Young-diagram inequalities for an SU(3) strip with five sites, one triangle and one hexagon per cell

For each n ∈ ℤ, the sites aₙ, bₙ, cₙ, dₙ and fₙ have three states (colours), P swaps two sites, and

H = Σₙ [P(aₙ, bₙ) + P(aₙ, cₙ) + P(bₙ, cₙ) + P(aₙ, dₙ) + P(bₙ, fₙ) + P(dₙ, aₙ₊₁) + P(fₙ, bₙ₊₁)].

Bound the ground-state energy per cell, e, in exact rationals.

Bounds and percentage ranges are rounded outwards (lower ends down, upper ends up), but values after ≈ are rounded to the nearest. The gap and percentages come from the printed bounds.

Averaged over n, let x = ⟨P(aₙ, bₙ)⟩, y = ⟨P(aₙ, cₙ) + P(bₙ, cₙ)⟩/2 and z = ⟨P(aₙ, dₙ) + P(bₙ, fₙ) + P(dₙ, aₙ₊₁) + P(fₙ, bₙ₊₁)⟩/4, so that e = x + 2y + 4z. A block here is two groups of sites, with one coupling inside each and one between them. The sum P(A) of all swaps in a group equals Σ(column − row) over the boxes of its Young diagram, which has at most three rows and is written by row lengths. The swaps across are P(A; B) = P(A ∪ B) − P(A) − P(B), and α⊗β → γ gives the diagrams of A, B and A ∪ B. A block's lowest level, averaged over its images under the lattice's symmetries, is a linear inequality on the means, and a linear program combines these.

Single bonds give x ≥ −1, y ≥ −1 and z ≥ −1, so e ≥ −1 − 2 − 4 = −7. Such blocks of three gain nothing in x, y and z alone.

Blocks of four sites:
- P(b₁, c₁, d₁; a₁) is least for [21]⊗[1] → [211], at −2 − 0 = −2, so x + y + z ≥ −2 (the last optimum had −3).
- P(d₁, b₂, d₂; a₂) is least for [21]⊗[1] → [211], at −2 − 0 = −2, so x + 2z ≥ −2 (was −3).
- P(d₁, c₂, d₂; a₂) is least for [21]⊗[1] → [211], at −2 − 0 = −2, so y + 2z ≥ −2 (was −3).
Then e = (2/3)(x + y + z) + (1/3)(x + 2z) + (4/3)(y + 2z) ≥ −4/3 − 2/3 − 8/3 = −14/3 ≈ −4.6667. An optimal point is x = −2/3, y = −2/3, z = −2/3.

Blocks of five sites:
- P(d₁, b₂, c₂, d₂; a₂) is least for [22]⊗[1] → [221], at −2 − 0 = −2, tied with [31]⊗[1] → [311], so x + y + 2z ≥ −2 (was −8/3).
Then e = (x + y + 2z) + (y + 2z) ≥ −2 − 2 = −4. An optimal point is x = 0, y = −3/4, z = −5/8. Such blocks of six gain nothing in x, y and z alone.

All two-group blocks of up to six among seven consecutive sites (ordered a₁, b₁, c₁, d₁, f₁, a₂, …), with 14 unknowns, stay at −4.

From above, take products of antisymmetrized blocks. A swap is −1 inside one, and between blocks its mean is the chance of equal colours. Periods of 1 and 2 cells were searched.
- Single sites, repeated every cell: give colour 1 to a₁, f₁, colour 2 to b₁, d₁ and colour 3 to c₁. Then x = 0, y = 0 and z = 0, so e ≤ 0.
- Pairs, repeated every two cells: antisymmetrize b₁c₁ in colours {1, 2}, d₁a₂ in colours {2, 3}, b₂c₂ in colours {1, 2} and d₂a₃ in colours {1, 3}; give colour 3 to f₁, f₂. Then x = 1/4, y = (−2×1 + 2×1/4)/4 = −3/8 and z = (−2×1 + 4×0 + 2×1/4)/8 = −3/16, so e ≤ −5/4 = −1.25.
- Up to three sites, repeated every two cells: antisymmetrize a₁b₁c₁ in a singlet, f₁b₂f₂ in a singlet and a₂c₂d₂ in a singlet; give colour 1 to d₁. Then x = (−1 + 1/3)/2 = −1/3, y = (−3×1 + 1/3)/4 = −2/3 and z = (5×1/3 − 3×1)/8 = −1/6, so e ≤ −7/3 ≈ −2.3333.

Numerically, weighted clusters of 9 sites certify e ≥ −3.639 (0.3 s for the best cluster tried), and a matrix-product state of bond dimension 32 certifies e ≤ −3.296 (3 s). The gap between the rational bounds −4 and −7/3 is 1.67, about 30% of the best upper bound's depth below the infinite-temperature energy of 7/3. By the numerical bounds, the rational lower bound's own error is 21 to 43% of that gap.

The matrix-product state has x = −0.298, y = −0.757 and z = −0.371 (uncertified). Its excess over −4, which includes its own error, is the sum of each inequality's slack times its multiplier:

inequality | slack | multiplier | product
x + y + 2z ≥ −2 | 0.203 | 1 | 0.203
y + 2z ≥ −2 | 0.501 | 1 | 0.501

These products, from the rounded means, add up to 0.704.

With coupling J on the z bonds, e = x + 2y + 4Jz. Other blocks then matter too:
- 2P(a₁, b₁; c₁) − P(a₁, b₁) is least for [11]⊗[1] → [111], at 2(−3 + 1) − (−1) = −3, tied with [2]⊗[1] → [21], so −x + 4y ≥ −3.

J | optimal x, y, z | e ≥
0 to 3/5 | −1, −1, 0 | −3
3/5 to 1 | 0, −3/4, −5/8 | −3/2 − (5/2)J
1 to 4 | 0, 0, −1 | −4J